Relaxation rate of a birth–death process with saturable gain

A count n = 0, 1, 2, … rises by one at rate b(n) = 12(n + 1)/(n + 4) (saturable gain) and falls by one at rate d(n) = 0.1n(n − 1)(n − 2) + 6n/(n + 2) (three-body loss + Michaelis–Menten removal). Bound the generator's gap Δ, with no cut-off on n.

Bounds are rounded outwards (lower ones down, upper ones up), and the constant B in Hardy's inequality is rounded up. Percentages come from the printed bounds.

For any observable f, the differences f(n+1) − f(n) decay under a tridiagonal matrix whose row n is −d(n), a(n) = b(n) + d(n+1), −b(n+1). Constants drop out, so its lowest level is Δ. A positive trial vector with successive ratios v(n) gives Chen's Barta-type bound Δ ≥ inf κ(n), κ = a(n) − d(n)/v(n−1) − b(n+1)v(n).
With v = 1, κ = (3n⁶ + 39n⁵ + 171n⁴ + 249n³ − 342n² − 1080n + 240)/[10(n + 5)(n + 3)(n + 4)(n + 2)], and runs 0.2, −0.2, 12/35, 109/70, 237/70, 407/70, …. Its least value is at n = 1, and gives no bound.

From π(n+1)/π(n) = b(n)/d(n+1), the equilibrium π runs 0.061, 0.091, 0.145, 0.208, 0.222, 0.162, 0.079, 0.026, 0.0058, …, with median 3. Hardy's inequality gives Δ ≥ 1/(4B), where B is the largest product of a tail's probability and the resistance Σ1/(πb) between it and the median. From the unrounded π, the largest on each side are 0.0605 × 8.95 for n ≤ 0 and 0.273 × 1.30 for n ≥ 5. So Δ ≥ 1/(4 × 0.542) ≥ 0.461.

To force κ ≥ x, take p(n) = b(n+1)v(n) from the pivots p(n) = a(n) − x − b(n)d(n)/p(n−1):
n | b | d | a | p at x = 1.46, rounded down | at 1.48, up
0 | 3 | 0 | 5 | 3.54 | 3.52
1 | 4.8 | 2 | 7.8 | 3.62 | 3.6
2 | 6 | 3 | 10.2 | 3.76 | 3.72
3 | 48/7 | 4.2 | 464/35 | 4.13 | 4.04
4 | 7.5 | 6.4 | 249/14 | 4.7 | 4.43
5 | 8 | 72/7 | 24.5 | 5.53 | 4.45
6 | 8.4 | 16.5 | 511/15 | 7.54 | 1.45
7 | 96/11 | 77/3 | 2592/55 | 15.9 | −108
8 | 9 | 38.4 | 3537/55 | – | –
As p(7) ≥ b(8), continue with v = 1. Then κ(8 + j) − 1.46 ≥ (15j⁶ + 915j⁵ + 22982j⁴ + 303647j³ + 2218747j² + 8460142j + 13057320)/[50(j + 11)(j + 10)(j + 12)(j + 13)] ≥ 0, so Δ ≥ 1.46. The pivot −108 shows that a finite block has a level at or below 1.48, so Δ ≤ 1.48.

The same two tests, with x optimized:
pivots kept | tail v | Δ ≥ | Δ ≤ | width over the best upper bound | seconds
2 | 1 | none | 3.01 | – | 0.3
3 | 1 | 0.160 | 2.17 | 137% | 0.3
5 | 1 | 1.23 | 1.59 | 24% | 0.3
6 | 1 | 1.422 | 1.508 | 5.9% | 0.3
8 | 1 | 1.46888 | 1.4713 | 0.16% | 0.3
9 | 1 | 1.46970 | 1.46999 | 0.020% | 0.3
11 | 1 | 1.46979 | 1.46980 | <0.001% | 0.3

So 1.46979 ≤ Δ ≤ 1.46980, a width of under 0.001% of the upper bound. Hardy reaches 31% of that bound. The test function n has ⟨b⟩/Var n ≈ 6.83/3.06, about 1.52 times that bound (uncertified).